One biased qubit and two modes with transverse and longitudinal coupling

With Pauli matrices X, Y, Z and untruncated oscillators a and b, in units of a's quantum,
H = 0.5X + 0.25Z + a†a + 0.5b†b + 0.5X(a + a†) + 0.6Z(b + b†).
Bound the ground energy E from below, by sums of squares and by constraints on the ground state's moments.

Bounds are rounded outwards (lower ones down, upper ones up). Gaps and percentages come from the printed numbers, unless stated otherwise.

H is real. A Ritz state with up to 12 quanta gives E ≤ −1.15159990, which is S ≈ 0.593 below the uncoupled level at −0.559. Dropping the squares A†A with A = 0.5X + a and 0.5A†A with A = 1.2Z + b leaves −0.97 + 0.5X + 0.25Z, so E ≥ −1.5291, a gap of 0.64 S.

Any other squares A†A may be dropped too, if what remains acts on the qubit alone. Letting A combine a, a†, b, b† and qubit operators of the same symmetry gives −1.2759, closing 67% of that gap. Further terms in A, the best pair first, with the runners-up in brackets:
iYa and iYa†: −1.1862, 91% closed (in their place, the pair with iYb would reach about −1.1862 and that with Xb −1.2107).
Zb and Zb†: −1.1632, 97% closed (in their place, the pair with Xb would reach about −1.1703 and that with Za −1.1832).
Za and Za†: −1.1570, 99% closed (in their place, the pair with Xb would reach about −1.1572 and that with iYb −1.1572).
Xb and Xb†: −1.1547, 99% closed (in their place, the pair with iYb would reach about −1.1551 and that with Xa −1.1555).
iYb and iYb†: −1.1534, 99.5% closed (in their place, the pair with Xa would reach about −1.1534).

Pruned and rounded, such a certificate is H = R + Σ Qᵢⱼvᵢ†vⱼ, with Q positive semidefinite and given by its lower triangle:
v = (iY, Z, b, b†, iYa, iYa†, Zb, Zb†),
Q = [0.124; 0.249, 0.756; 0.113, 0.3, 0.125; 0.113, 0.3, 0.124, 0.125; −0.071, 0.336, 0.071, 0.071, 0.957; 0.071, 0.164, 0.071, 0.071, 0, 0.043; −0.113, −0.3, −0.124, −0.124, −0.071, −0.071, 0.125; 0.113, 0.3, 0.124, 0.124, 0.071, 0.071, −0.124, 0.125].
Expanding reproduces H's terms with oscillators, for example:
Xa: 0.336 + 0.164 = 0.5
Zb: 0.3 + 0.3 = 0.6
a†a: 0.957 + 0.043 = 1
b†b: 0.125 + 0.125 + 0.125 + 0.125 = 0.5
a: −0.071 + 0.071 = 0
b: −0.3 + 0.3 = 0
Xb: −0.113 + 0.113 = 0
iYb: −0.113 + 0.113 = 0
b²: 0.124 − 0.124 = 0
Xab: 0.071 − 0.071 = 0
What remains is R = −1.173 + 0.002(X + Z), whose lowest eigenvalue gives E ≥ −1.176. This short version closes 94% of the first gap.

Allowing every A that is linear in the oscillators is the same as minimizing ⟨H⟩ over moments of degree 2 with all ⟨A†A⟩ ≥ 0, and gives −1.1534. An eigenstate also has ⟨[H, O]⟩ = 0, which that optimum violates. Of the most violated cases, these four gain most, with shares from unrounded bounds:
[H, Xb] = 0.6iY − 0.5Xb + 0.5iYb + 1.2i(Yb² + Yb†b) has the mean 0.039. Imposed alone, it closes 14% of what is left.
[H, Xa] = −0.5 − Xa + 0.5iYa + 1.2i(Yab + Yb†a) has the mean 0.019. Imposed alone, it closes 5.1% of what is left.
[H, Za] = −0.5iY − iYa − Za − i(Ya² + Ya†a) has the mean −0.014. Imposed alone, it closes 5.0% of what is left.
[H, iYb] = 0.6X + 0.5Xb − 0.5iYb − Zb − Zab − Za†b + 1.2(Xb² + Xb†b) has the mean −0.043. Imposed alone, it closes 3.9% of what is left.
A ground state has ⟨O†[H, O]⟩ ≥ 0 as well, since O cannot lower its energy. The cases that limit the fourth moments are
O = a²: ⟨Xa†²a + 2a†²a²⟩ ≤ 0.
O = ab: ⟨0.6Za†b†a + 0.5Xa†b†b + 1.5a†b†ab⟩ ≤ 0.
O = b²: ⟨1.2Zb†²b + b†²b²⟩ ≤ 0.

In the table O runs over the products whose commutator fits the degree, and ⟨Oᵢ†[H, Oⱼ]⟩ is a positive matrix.
constraints | moments | lower bound | gap/S | time
degree 2: squares | 32 | −1.1534 | 0.0030 | 10 ms
and [H, O] | 32 | −1.15246 | 0.0015 | 10 ms
and O†[H, O] | 32 | −1.15246 | 0.0015 | 20 ms
degree 4: squares alone | 145 | −1.1534 | 0.0030 | 70 ms
and O†[H, O] for O = a², ab, b² | 145 | −1.15184 | 4.0e-4 | 60 ms
and [H, O] | 145 | −1.151636 | 6.1e-5 | 70 ms
and O†[H, O] | 145 | −1.15160024 | 5.7e-7 | 0.1 s
Squares of degree 4 alone gain nothing, as their quartic terms cannot cancel. The solver's residuals are bounded with the ground state's ‖aᵏψ‖ ≤ 0.5ᵏ and ‖bᵏψ‖ ≤ 1.2ᵏ, which follow from taking those powers for O. Maximizing ⟨H⟩ under the last row's constraints gives E ≤ −1.151582 with no trial state.

With ⟨H⟩ held below the Ritz bound, the sixth row encloses these moments of the equal mixture of ground states:
moment | first row's optimum (uncertified) | proved
⟨X⟩ | −0.455 | [−0.4543, −0.4537]
⟨Z⟩ | −0.808 | [−0.825, −0.822]
⟨Xa⟩ | −0.219 | [−0.2154, −0.2150]
⟨Zb⟩ | −0.901 | [−0.9036, −0.9026]
⟨a²⟩ | 0.109 | [0.1075, 0.1077]
⟨a†a⟩ | 0.073 | [0.0719, 0.0722]
⟨b†b⟩ | 1.008 | [1.015, 1.018]